Rotating before bounding: a compass model on a square with a triangular roof

Each site has a spin ½ with Pauli matrices X, Y, Z, and a string is a product of these. Enclose the lowest eigenvalue E₀ of
  (a) H = −2X₁X₂ − Y₁Y₄ − Z₁Z₅ − Z₂Z₃ − Y₂Y₅ − X₃X₄
  (b) H = Z₁Z₂ + 3X₁X₄ + 3Z₁Z₅ + 3Y₂Y₃ + X₂X₅ + Z₃Z₄
  (c) H = Y₁Y₂ + Z₁Z₄ + X₁X₅ + Z₂Z₃ + X₂X₅ + X₃X₄

Bounds, including intermediate ones, are rounded outwards (lower ones down, upper ones up). Percentages come from the rounded numbers as printed.

(a) A sum Σ aP of mutually anticommuting strings squares to Σ a², so it is at least −√(Σ a²). Splitting the terms into such groups,
  −2X₁X₂ − Z₂Z₃ − Y₂Y₅ ≥ −√(4 + 1 + 1) = −√6
  −Y₁Y₄ − Z₁Z₅ ≥ −√(1 + 1) = −√2
  −X₃X₄ ≥ −1
and E₀ ≥ −1 − √2 − √6 ≥ −4.8638.

A unitary U = exp(iθG/2) keeps the spectrum but changes this bound, so G and θ can be chosen to improve it. A string P that anticommutes with G becomes U†PU = cP + i·sPG, where c = cos θ and s = sin θ. G = Z₁Y₂X₅ with c = 0.6, s = −0.8 sends
  −Y₁Y₄ → −0.6Y₁Y₄ − 0.8X₁Y₂Y₄X₅, −Z₁Z₅ → −0.6Z₁Z₅ − 0.8Y₂Y₅, −Z₂Z₃ → −0.6Z₂Z₃ + 0.8Z₁X₂Z₃X₅, −Y₂Y₅ → −0.6Y₂Y₅ + 0.8Z₁Z₅
and gives H′ = −2X₁X₂ − 0.6Y₁Y₄ − 0.8X₁Y₂Y₄X₅ + 0.2Z₁Z₅ − 1.4Y₂Y₅ − 0.6Z₂Z₃ + 0.8Z₁X₂Z₃X₅ − X₃X₄.

Grouping again,
  −2X₁X₂ − 0.6Z₂Z₃ − 0.8X₁Y₂Y₄X₅ − 1.4Y₂Y₅ ≥ −2.639
  −X₃X₄ − 0.6Y₁Y₄ + 0.8Z₁X₂Z₃X₅ ≥ −1.415
  0.2Z₁Z₅ ≥ −0.2
so E₀ ≥ −4.254.

For an upper bound, use the original H and take these blocks side by side (unnormalized, with Z = 1 on ↑):
  7|↑↑↑⟩ − i|↑↑↓⟩ + i|↑↓↑⟩ − 2|↑↓↓⟩ + 3i|↓↑↑⟩ + 3|↓↓↑⟩ − 2i|↓↓↓⟩ on sites 1, 2 and 5, with ⟨Y₁⟩ = 4/7, ⟨Z₂⟩ = 41/77, ⟨X₁X₂⟩ = 52/77, ⟨Z₁Z₅⟩ = 31/77, ⟨Y₂Y₅⟩ = 38/77
  5|↑↑⟩ + 5i|↑↓⟩ + 2i|↓↑⟩ + 2|↓↓⟩ on sites 3 and 4, with ⟨Z₃⟩ = ⟨Y₄⟩ = 21/29, ⟨X₃X₄⟩ = 20/29
A term's mean is the product of its parts' means in the blocks. This gives ⟨H⟩ = −2·(52/77) − (4/7)·(21/29) − 31/77 − (41/77)·(21/29) − 38/77 − 20/29 = −8342/2233 ≤ −3.7357.

Hence −4.254 ≤ E₀ ≤ −3.7357, a gap of 14% of the trial energy's depth below the spectrum's mean (at 0). Numerically (uncertified) E₀ ≈ −4.0263, so the upper bound has 56% of the slack.

(b) Grouping the terms,
  Z₁Z₂ + 3Y₂Y₃ + X₂X₅ ≥ −√(1 + 9 + 1) = −√11
  3X₁X₄ + 3Z₁Z₅ ≥ −√(9 + 9) = −3√2
  Z₃Z₄ ≥ −1
and E₀ ≥ −1 − 3√2 − √11 ≥ −8.5593.

G = X₁Z₃Y₄ with c = 0.96, s = 0.28 sends
  Z₁Z₂ → 0.96Z₁Z₂ − 0.28Y₁Z₂Z₃Y₄, 3X₁X₄ → 2.88X₁X₄ − 0.84Z₃Z₄, 3Z₁Z₅ → 2.88Z₁Z₅ − 0.84Y₁Z₃Y₄Z₅, 3Y₂Y₃ → 2.88Y₂Y₃ − 0.84X₁Y₂X₃Y₄, Z₃Z₄ → 0.96Z₃Z₄ + 0.28X₁X₄
and gives H′ = 0.96Z₁Z₂ − 0.28Y₁Z₂Z₃Y₄ + 3.16X₁X₄ + 0.12Z₃Z₄ + 2.88Z₁Z₅ − 0.84Y₁Z₃Y₄Z₅ + 2.88Y₂Y₃ − 0.84X₁Y₂X₃Y₄ + X₂X₅.

Grouping again,
  0.96Z₁Z₂ + 2.88Y₂Y₃ + X₂X₅ − 0.84Y₁Z₃Y₄Z₅ ≥ −3.305
  3.16X₁X₄ − 0.84X₁Y₂X₃Y₄ + 2.88Z₁Z₅ ≥ −4.358
  0.12Z₃Z₄ − 0.28Y₁Z₂Z₃Y₄ ≥ −0.305
so E₀ ≥ −7.968.

For an upper bound, use the original H and take these blocks side by side:
  |↑↓↑⟩ − 3|↓↑↑⟩ on sites 1, 4 and 5, with ⟨Z₁⟩ = ⟨Z₁Z₅⟩ = −4/5, ⟨Z₄⟩ = 4/5, ⟨X₅⟩ = 0, ⟨X₁X₄⟩ = −3/5
  5|↑↓⟩ − 3|↓↑⟩ on sites 2 and 3, with ⟨X₂⟩ = 0, ⟨Z₂⟩ = 8/17, ⟨Z₃⟩ = −8/17, ⟨Y₂Y₃⟩ = −15/17
This gives ⟨H⟩ = (−4/5)·(8/17) + 3·(−3/5) + 3·(−4/5) + 3·(−15/17) + (−8/17)·(4/5) = −38/5 = −7.6.

Hence −7.968 ≤ E₀ ≤ −7.6, a gap of 4.8% of the trial energy's depth below the spectrum's mean (at 0). Numerically E₀ ≈ −7.8143, so the upper bound has 58% of the slack.

(c) Grouping the terms,
  Y₁Y₂ + Z₂Z₃ + X₂X₅ ≥ −√(1 + 1 + 1) = −√3
  Z₁Z₄ + X₁X₅ ≥ −√(1 + 1) = −√2
  X₃X₄ ≥ −1
and E₀ ≥ −1 − √2 − √3 ≥ −4.1463.

G = Z₂Y₃X₄ with c = 0.96, s = −0.28 sends
  Y₁Y₂ → 0.96Y₁Y₂ + 0.28Y₁X₂Y₃X₄, Z₁Z₄ → 0.96Z₁Z₄ + 0.28Z₁Z₂Y₃Y₄, Z₂Z₃ → 0.96Z₂Z₃ − 0.28X₃X₄, X₂X₅ → 0.96X₂X₅ − 0.28Y₂Y₃X₄X₅, X₃X₄ → 0.96X₃X₄ + 0.28Z₂Z₃
and gives H′ = 0.96Y₁Y₂ + 0.28Y₁X₂Y₃X₄ + 0.96Z₁Z₄ + 0.28Z₁Z₂Y₃Y₄ + X₁X₅ + 1.24Z₂Z₃ + 0.68X₃X₄ + 0.96X₂X₅ − 0.28Y₂Y₃X₄X₅.

Grouping again,
  0.96Y₁Y₂ + 1.24Z₂Z₃ + 0.96X₂X₅ ≥ −1.839
  0.68X₃X₄ + 0.28Y₁X₂Y₃X₄ − 0.28Y₂Y₃X₄X₅ ≥ −0.787
  0.96Z₁Z₄ + 0.28Z₁Z₂Y₃Y₄ + X₁X₅ ≥ −1.415
so E₀ ≥ −4.041.

For an upper bound, use the original H and start from the uniform mixture with X₃X₄ = X₁X₅ = X₂X₅ = −1. Apply U in turn for
  G = Y₁Z₄X₅, c₁ = 15/17, s₁ = 8/17
  G = Y₂Z₃X₅, c₂ = 15/17, s₂ = 8/17
  G = Z₁Y₂X₅, c₃ = 12/13, s₃ = −5/13
Only products of the fixed strings have nonzero means in the starting state, so ⟨Y₁Y₂⟩ = c₁s₃ = −75/221, ⟨Z₁Z₄⟩ = −s₁ = −8/17, ⟨X₁X₅⟩ = −c₁c₃ = −180/221, ⟨Z₂Z₃⟩ = −s₂c₃ = −96/221, ⟨X₂X₅⟩ = −c₂c₃ = −180/221, ⟨X₃X₄⟩ = −c₁c₂ = −225/289. This gives ⟨H⟩ = −75/221 − 8/17 − 180/221 − 96/221 − 180/221 − 225/289 ≤ −3.6518.

Hence −4.041 ≤ E₀ ≤ −3.6518, a gap of 11% of the trial energy's depth below the spectrum's mean (at 0). Numerically E₀ ≈ −3.7588, so the lower bound has 73% of the slack.